Anticommutators of three-fermion operators for the Hubbard model on an infinite decorated chain of four sites per cell

The number of electrons is free. h is the hopping below for each spin, plus U(n↑ − ½)(n↓ − ½) on each site of one cell. H is the sum of h over all shifts of the site numbers by multiples of 4. Enclose the ground-state energy per cell, e₀, for
  (a) the hopping (−4c₁†c₂ − 4c₂†c₃ − c₂†c₄ − c₃†c₄ − 3c₃†c₆ − c₃†c₈ + h.c.), with U = 8
  (b) the hopping (−2c₁†c₂ − 3c₂†c₃ − 2c₂†c₄ − 2c₃†c₄ − 3c₃†c₆ − 3c₃†c₈ + h.c.), with U = 32, 32, 8, 8 site by site
  (c) the hopping (−3c₁†c₂ − c₂†c₃ − 2c₂†c₄ − 2c₃†c₄ − 2c₃†c₆ − 2c₃†c₈ + h.c.), with U = 16, 8, 16, 16 site by site
  (d) the hopping (−c₁†c₂ − c₂†c₃ − c₂†c₄ − c₃†c₄ − 3c₃†c₆ − 4c₃†c₈ + h.c.), with U = 8

Bounds are rounded outwards (lower ones down, upper ones up). Percentages come from the rounded numbers as printed.

(a) For the annihilator χ of one site and spin, let ζ = 2n − 1 for the opposite spin there. Let η be (U/8)ζχ plus each neighbour's annihilator times a share of that bond's hopping. Then η†η + ηη† is the number r², the sum of the squared coefficients. With A = rχ + η and B = rχ − η, A†A + BB† = 2r(r + K), where K is the site's shares of the bonds plus half its interaction. So K ≥ −r. Take, for one translate of each site,
  at c₁, η = ζc₁ − c₂, r² = 1 + 1 = 2
  at c₆, η = ζc₆ − 2c₃ − 3c₅ − 3c₇ − c₈, r² = 1 + 4 + 9 + 9 + 1 = 24
  at c₃, η = ζc₃ − c₂ − (1/2)c₄ − c₆ − (1/2)c₈, r² = 1 + 1 + 1/4 + 1 + 1/4 = 7/2
  at c₈, η = ζc₈ − (1/2)c₃ − (1/2)c₇, r² = 1 + 1/4 + 1/4 = 3/2
Each bond's two shares add up to its hopping, so H is the sum of the K over sites and spins, and e₀ ≥ −2(√2 + 2√6 + √14/2 + √6/2) = −2√2 − 5√6 − √14 ≥ −18.8176.

For an upper bound, use a product of dimers, between which hopping has mean 0. A dimer with hopping t and repulsions U and U′ has the ground-state energy −√(4t² + (U + U′)²/16), and a lone electron has −U/4. Take the dimers 1–2 and 3–8 in every cell. Then e₀ ≤ −√(64 + 16) − √(4 + 16) = −6√5 ≤ −13.4164.

Hence −18.8176 ≤ e₀ ≤ −13.4164, a gap of 100% of the trial energy's depth below the level of separate atoms (at −8).

(b) Take, for one translate of each site,
  at c₁, η = 4ζc₁ − c₂, r² = 16 + 1 = 17
  at c₆, η = 4ζc₆ − 2c₃ − c₅ − 2c₇ − (3/2)c₈, r² = 16 + 4 + 1 + 4 + 9/4 = 109/4
  at c₃, η = ζc₃ − c₂ − c₄ − c₆ − 2c₈, r² = 1 + 1 + 1 + 1 + 4 = 8
  at c₈, η = ζc₈ − c₃ − (1/2)c₆ − c₇, r² = 1 + 1 + 1/4 + 1 = 13/4
So e₀ ≥ −2(√17 + √109/2 + 2√2 + √13/2) = −4√2 − √13 − 2√17 − √109 ≥ −27.9490.

Take the dimers 1–2 and 3–8 in every cell. Then e₀ ≤ −√(16 + 256) − √(36 + 16) = −2√13 − 4√17 ≤ −23.7035.

Hence −27.9490 ≤ e₀ ≤ −23.7035, a gap of 115% of the trial energy's depth below the level of separate atoms (at −20).

(c) Take, for one translate of each site,
  at c₁, η = 2ζc₁ − (3/2)c₂, r² = 4 + 9/4 = 25/4
  at c₆, η = ζc₆ − c₃ − (3/2)c₅ − (1/2)c₇ − c₈, r² = 1 + 1 + 9/4 + 1/4 + 1 = 11/2
  at c₃, η = 2ζc₃ − (1/2)c₂ − c₄ − c₆ − c₈, r² = 4 + 1/4 + 1 + 1 + 1 = 29/4
  at c₈, η = 2ζc₈ − c₃ − c₆ − c₇, r² = 4 + 1 + 1 + 1 = 7
So e₀ ≥ −2(5/2 + √22/2 + √29/2 + √7) = −5 − 2√7 − √22 − √29 ≥ −20.3671.

Take the dimers 1–2 and 3–8 in every cell. Then e₀ ≤ −√(36 + 36) − √(16 + 64) = −6√2 − 4√5 ≤ −17.4295.

Hence −20.3671 ≤ e₀ ≤ −17.4295, a gap of 86% of the trial energy's depth below the level of separate atoms (at −14).

(d) Take, for one translate of each site,
  at c₁, η = ζc₁ − (1/2)c₂, r² = 1 + 1/4 = 5/4
  at c₆, η = ζc₆ − c₃ − (1/2)c₅ − (1/2)c₇ − (1/2)c₈, r² = 1 + 1 + 1/4 + 1/4 + 1/4 = 11/4
  at c₃, η = ζc₃ − (1/2)c₂ − (1/2)c₄ − 2c₆ − (5/2)c₈, r² = 1 + 1/4 + 1/4 + 4 + 25/4 = 47/4
  at c₈, η = ζc₈ − (3/2)c₃ − (1/2)c₆ − (1/2)c₇, r² = 1 + 9/4 + 1/4 + 1/4 = 15/4
So e₀ ≥ −2(√5/2 + √11/2 + √47/2 + √15/2) = −√5 − √11 − √15 − √47 ≥ −16.2814.

Take the dimers 1–2 and 3–8 in every cell. Then e₀ ≤ −√(4 + 16) − √(64 + 16) = −6√5 ≤ −13.4164.

Hence −16.2814 ≤ e₀ ≤ −13.4164, a gap of 53% of the trial energy's depth below the level of separate atoms (at −8).